Four particles of charge −1 and three of charge 2 in a parabolic dot, at coupling 0.11

In the 3D continuum and in oscillator units, H = Σ (pᵢ² + rᵢ²)/2 + 0.11Σ qᵢqⱼ/rᵢⱼ, with each pair counted once, q = −1 for four particles and q = 2 for three, and no exchange symmetry imposed. Bound the lowest energy E.

Final and intermediate bounds are rounded outwards (lower ones down, upper ones up). Gaps come from the printed numbers.

1. Hall and Post's identity. Σ pᵢ² = ((Σ pᵢ)² + Σ (pᵢ − pⱼ)²)/7, and the same holds for positions. A pair has r = rᵢⱼ, −i∇ = (pᵢ − pⱼ)/2 and g = (7/2)qᵢqⱼ times the coupling. H is the centre of mass, at 3/2, plus 2/7 of a sum over pairs of h = −∇² + r²/4 + g/r, with g = 0.385 for six −− pairs, 1.54 for three ++ pairs and −0.77 for twelve +− pairs. Replacing each h by its lowest level bounds E from below. That is an s level, so only s levels count here. At g = 0 the first two are 3/2 and 7/2. In the first, ⟨1/r⟩ = √(2/π), which is between 0.79788 and 0.79789, ⟨r⟩ is twice that, and 1/r has the variance 1 − 2/π < 0.3634.

2. Shared kinetic energy and Bazley. An attraction can take a share t of the kinetic energy, which makes a hydrogen atom at −g²/(4t) and leaves an oscillator scaled by √(1 − t). By Cauchy–Schwarz, a repulsion lifts the lowest level by at least g/⟨r⟩, up to the next s level (Bazley).
g = 0.385: h ≥ 1.5 + min(0.385/(2·0.79789), 2) ≥ 1.7412
g = 1.54: h ≥ 1.5 + min(1.54/(2·0.79789), 2) ≥ 2.4650
g = −0.77: h ≥ 1.5·√0.6 − 0.77²/(4·0.4) ≥ 0.7913
So E ≥ 3/2 + (12/7)·1.7412 + (6/7)·2.4650 + (24/7)·0.7913 ≥ 9.310.

3. Temple's inequality. In the ground state at g = 0, h has the mean 3/2 + g√(2/π) and the variance g²(1 − 2/π). If the mean is below the second s level, the lowest is at least mean − variance/(second − mean). A repulsion only raises levels, and for an attraction, Weyl's inequality bounds the second s level by the oscillator's second plus the atom's first.
g = 0.385: the second s level is at least 3.5, and the mean is between 1.8071 and 1.8072, so h ≥ 1.8071 − 0.3634·0.385²/(3.5 − 1.8072) ≥ 1.7752.
g = 1.54: the second s level is at least 3.5, and the mean is between 2.7287 and 2.7288, so h ≥ 2.7287 − 0.3634·1.54²/(3.5 − 2.7288) ≥ 1.6111, and step 2's value stays.
g = −0.77: the second s level is at least 3.5·√0.73 − 0.77²/(4·0.27) ≥ 2.441, and the mean is between 0.8856 and 0.8857, so h ≥ 0.8856 − 0.3634·0.77²/(2.441 − 0.8857) ≥ 0.7470, and step 2's value stays.
So E ≥ 3/2 + (12/7)·1.7752 + (6/7)·2.4650 + (24/7)·0.7913 ≥ 9.369.

4. A squeezed Gaussian. Any state's mean energy bounds E from above. Take the ground state without charges, and multiply the variance of each relative (Jacobi) mode by some u, which makes its energy 0.75(u + 1/u). A pair whose variance is multiplied by s has ⟨1/r⟩ = √(2/π)/√s. A like pair has its group's factor. The variance of a +− pair comes from each particle's offset from its group's centre, with the share (n − 1)/(2n) for a group of n, and the rest from the centres' separation. Take u = 0.97 for the three modes within the negative charges, 1.04 for the two modes within the positive charges and 0.8 for the motion of one sign against the other. A +− pair's variance is then multiplied by (3/8)·0.97 + (1/3)·1.04 + (7/24)·0.8 = 0.94375.
The relative oscillators give 0.75·(3·(0.97 + 1/0.97) + 2·(1.04 + 1/1.04) + 0.8 + 1/0.8) ≤ 9.0419, and the charges 0.11·√(2/π)·(6/√0.97 + 12/√1.04 − 24/√0.94375) ≤ −0.6008. So E ≤ 3/2 + 9.0419 − 0.6008 ≤ 9.942.

Result: 9.369 ≤ E ≤ 9.942. Relative to the attraction in the free ground state, 12·0.22·√(2/π) ≈ 2.11, the gaps are 30.0% (shared kinetic energy and Bazley) and 27.2% (Temple). So the charges lower the energy from 21/2.

Second case. H = Σ (pᵢ² + rᵢ²)/2 + 0.14Σ qᵢqⱼ/rᵢⱼ, with each pair counted once, q = −1 for four particles and q = 2 for three, and no exchange symmetry imposed.

1. Hall and Post's identity. H is the centre of mass, at 3/2, plus 2/7 of a sum over pairs of h = −∇² + r²/4 + g/r, with g = 0.49 for six −− pairs, 1.96 for three ++ pairs and −0.98 for twelve +− pairs.

2. Shared kinetic energy and Bazley.
g = 0.49: h ≥ 1.5 + min(0.49/(2·0.79789), 2) ≥ 1.8070
g = 1.96: h ≥ 1.5 + min(1.96/(2·0.79789), 2) ≥ 2.7282
g = −0.98: h ≥ 1.5·√0.5 − 0.98²/(4·0.5) ≥ 0.5804
So E ≥ 3/2 + (12/7)·1.8070 + (6/7)·2.7282 + (24/7)·0.5804 ≥ 8.926.

3. Temple's inequality.
g = 0.49: the second s level is at least 3.5, and the mean is between 1.8909 and 1.8910, so h ≥ 1.8909 − 0.3634·0.49²/(3.5 − 1.8910) ≥ 1.8366.
g = 1.96: the second s level is at least 3.5, and the mean is between 3.0638 and 3.0639, so h ≥ 3.0638 − 0.3634·1.96²/(3.5 − 3.0639) ≥ −0.1374, and step 2's value stays.
g = −0.98: the second s level is at least 3.5·√0.67 − 0.98²/(4·0.33) ≥ 2.137, and the mean is between 0.7180 and 0.7181, so h ≥ 0.7180 − 0.3634·0.98²/(2.137 − 0.7181) ≥ 0.4720, and step 2's value stays.
So E ≥ 3/2 + (12/7)·1.8366 + (6/7)·2.7282 + (24/7)·0.5804 ≥ 8.976.

4. A squeezed Gaussian. Take u = 0.96 for the three modes within the negative charges, 1.05 for the two modes within the positive charges and 0.8 for the motion of one sign against the other. A +− pair's variance is then multiplied by (3/8)·0.96 + (1/3)·1.05 + (7/24)·0.8 = 283/300.
The relative oscillators give 0.75·(3·(0.96 + 1/0.96) + 2·(1.05 + 1/1.05) + 0.8 + 1/0.8) ≤ 9.0449, and the charges 0.14·√(2/π)·(6/√0.96 + 12/√1.05 − 24/√(283/300)) ≤ −0.7680. So E ≤ 3/2 + 9.0449 − 0.7680 ≤ 9.777.

Result: 8.976 ≤ E ≤ 9.777. Relative to the attraction in the free ground state, 12·0.28·√(2/π) ≈ 2.68, the gaps are 31.8% (shared kinetic energy and Bazley) and 29.9% (Temple). So the charges lower the energy from 21/2.

Third case. H = Σ (pᵢ² + rᵢ²)/2 + 0.2Σ qᵢqⱼ/rᵢⱼ, with each pair counted once, q = −1 for four particles and q = 2 for three, and no exchange symmetry imposed.

1. Hall and Post's identity. H is the centre of mass, at 3/2, plus 2/7 of a sum over pairs of h = −∇² + r²/4 + g/r, with g = 0.7 for six −− pairs, 2.8 for three ++ pairs and −1.4 for twelve +− pairs.

2. Shared kinetic energy and Bazley.
g = 0.7: h ≥ 1.5 + min(0.7/(2·0.79789), 2) ≥ 1.9386
g = 2.8: h ≥ 1.5 + min(2.8/(2·0.79789), 2) ≥ 3.2546
g = −1.4: h ≥ 1.5·√0.4 − 1.4²/(4·0.6) ≥ 0.1320
So E ≥ 3/2 + (12/7)·1.9386 + (6/7)·3.2546 + (24/7)·0.1320 ≥ 8.065.

3. Temple's inequality.
g = 0.7: the second s level is at least 3.5, and the mean is between 2.0585 and 2.0586, so h ≥ 2.0585 − 0.3634·0.7²/(3.5 − 2.0586) ≥ 1.9349, and step 2's value stays.
g = 2.8: the second s level is at least 3.5, and the mean is between 3.7340 and 3.7341, which is too weak for Temple's inequality, so step 2's value stays.
g = −1.4: the second s level is at least 3.5·√0.55 − 1.4²/(4·0.45) ≥ 1.506, and the mean is between 0.3829 and 0.3830, so h ≥ 0.3829 − 0.3634·1.4²/(1.506 − 0.3830) ≥ −0.2514, and step 2's value stays.
So Temple's inequality gains nothing here.

4. A squeezed Gaussian. Take u = 0.94 for the three modes within the negative charges, 1.06 for the two modes within the positive charges and 0.7 for the motion of one sign against the other. A +− pair's variance is then multiplied by (3/8)·0.94 + (1/3)·1.06 + (7/24)·0.7 = 0.91.
The relative oscillators give 0.75·(3·(0.94 + 1/0.94) + 2·(1.06 + 1/1.06) + 0.7 + 1/0.7) ≤ 9.1102, and the charges 0.2·√(2/π)·(6/√0.94 + 12/√1.06 − 24/√0.91) ≤ −1.1672. So E ≤ 3/2 + 9.1102 − 1.1672 = 9.443.

Result: 8.065 ≤ E ≤ 9.443. The gap is 36.0% of the attraction in the free ground state, 12·0.4·√(2/π) ≈ 3.83. So the charges lower the energy from 21/2.